⁵⁷Ca in the f7/2–p3/2–p1/2–f5/2 shell model with a Gaussian force

⁵⁷Ca is modelled as 17 neutrons outside an inert ⁴⁰Ca core, in the finite basis of the orbits 0f7/2, 1p3/2, 1p1/2 and 0f5/2 at ε = 0, 2.1, 4 and 6.5 MeV. They interact only through the force v exp(−r₁₂²/b²), for oscillator orbitals of length b, with v = −24 MeV in spin singlets and 12 MeV in triplets. Bound the ground-state energy E, the lowest of 145 levels.

Bounds are rounded outwards (lower ones down, upper ones up). Gaps come from the printed numbers.

Some diagonal elements of the interaction V, in MeV:
p3/2–p3/2, J = 0, 2: −1.33, −0.18
p3/2–p1/2, J = 1, 2: 0.43, −0.79
p3/2–f5/2, J = 1…4: 0.60, 0.21, 0.15, −0.42
p1/2–p1/2, J = 0: −0.45
p1/2–f5/2, J = 2, 3: −0.32, 0.26
f5/2–f5/2, J = 0, 2, 4: −0.69, −0.17, 0.05
Between J = 0 pairs in f7/2, p3/2, p1/2, f5/2, V ≈ [−1.21, −0.49, −0.42, −1.80; −0.49, −1.33, −1.25, −0.50; −0.42, −1.25, −0.45, −0.26; −1.80, −0.50, −0.26, −0.69].

Average over all determinants of (f7/2)⁸ (p3/2)⁴ (p1/2)² (f5/2)³. Pair counts times means of the unrounded V are 28·(−0.093) for f7/2–f7/2, 32·0.014 for f7/2–p3/2, 16·0.005 for f7/2–p1/2, 24·(−0.136) for f7/2–f5/2, 6·(−0.372) for p3/2–p3/2, 8·(−0.333) for p3/2–p1/2, 12·0.007 for p3/2–f5/2, 1·(−0.450) for p1/2–p1/2, 6·0.019 for p1/2–f5/2 and 3·(−0.076) for f5/2–f5/2. With Σε = 35.9, this centroid gives E ≤ 25.19.

H is the sum over 136 pairs of V + (ε₁ + ε₂)/16, whose lowest eigenvalues are at least −3.067 (J = 0), −2.169 (J = 2), −1.548 (J = 4), −1.275 (J = 0) and −1.217 (J = 6). So E ≥ 136·(−3.067) ≥ −417.12. By Sasaki's bound one pair state holds at most (17 − 1)/2 = 8 pairs, so filling the multiplets gives E ≥ 8·(−3.067) + 40·(−2.169) + 72·(−1.548) + 8·(−1.275) + 8·(−1.217) ≥ −242.69.

Minimizing ⟨H⟩ over two-body density matrices that obey necessary conditions gives a lower bound. Coupled to good angular momentum, the matrix has 94 entries. D, Q and G require ⟨O†O⟩ ≥ 0 for O = aa, a†a† and a†a, and T1 and T2 require ⟨O†O + OO†⟩ ≥ 0 for a†a†a† and a†a†a, in blocks labelled by the rank of O. Where a row's optimum clearly violates a block not yet imposed, one is named.
conditions | blocks, largest size | E ≥ | gap | violated eigenvalue | time
D | 7, 8 | −417.06 | 13027% | G(1): −15 | 30 ms
DQ | 14, 8 | 21.34 | 95% | G(1): −0.43 | 50 ms
DG | 15, 13 | 23.27 | 38% | Q(0): −0.13 | 90 ms
DQG | 22, 13 | 24.01 | 17% | T1(9/2): −0.099 | 0.1 s
+T1 | 31, 28 | 24.29 | 8.3% | T2(7/2): −0.0081 | 0.3 s
+T2 | 41, 89 | 24.37 | 5.9% | – | 3 s
From above, Hartree–Fock (0.3 s) gives 25.00 and diagonalization (145 states, 60 ms) gives 24.57. So 24.37 ≤ E ≤ 24.57 MeV, with the lower bound from the +T2 row, whose own certificate isn't printed. Gaps to that upper bound are shares of 3.39 MeV, the depth of V's lowest eigenvalue.

In the trial state, the DQG certificate's squares make up its gap of 0.56 MeV (G 98%, Q 2%). Of its 8 G blocks, these matter most. Listed, from unrounded values, are the lowest eigenvalue at the DQ optimum, the MeV lost if the block is dropped, its squares' value in the trial state, and the main transitions in its leading square.
block | eigenvalue | loss | value | transitions
(1) | −0.43 | 0.31 | 0.32 | 50% f5/2→f7/2, 37% f7/2→f7/2, 5% p3/2→p3/2
(3) | −0.43 | 0.060 | 0.16 | 26% f7/2→f7/2, 14% f5/2→p1/2, 11% p3/2→p3/2
(2) | −0.09 | 0.012 | 0.03 | 63% f5/2→f7/2, 22% f5/2→p3/2, 7% f5/2→p1/2

The orbits' occupations (uncertified), and the number of pairs in the fullest J = 0 state, with I the total spin:
optimum | f7/2 | p3/2 | p1/2 | f5/2 | pairs | ⟨I²⟩
DQ | 7.77 | 3.91 | 1.92 | 3.39 | 3.27 | −26.8
DQG | 7.94 | 3.98 | 1.99 | 3.09 | 1.38 | 0.0
+T1 | 7.91 | 3.96 | 1.94 | 3.19 | 1.26 | 4.6
+T2 | 7.92 | 3.96 | 1.95 | 3.17 | 1.22 | 5.0
Hartree–Fock | 8.00 | 4.00 | 2.00 | 3.00 | 1.00 | 7.7
diagonalization | 7.96 | 3.99 | 1.99 | 3.06 | 1.05 | 8.8

With ⟨H⟩ ≤ 24.57 added, the last rung proves that the lowest state has, on average, 7.77 to 8.00 nucleons in f7/2, 3.80 to 4.00 in p3/2, 1.74 to 2.00 in p1/2 and 3.01 to 3.44 in f5/2.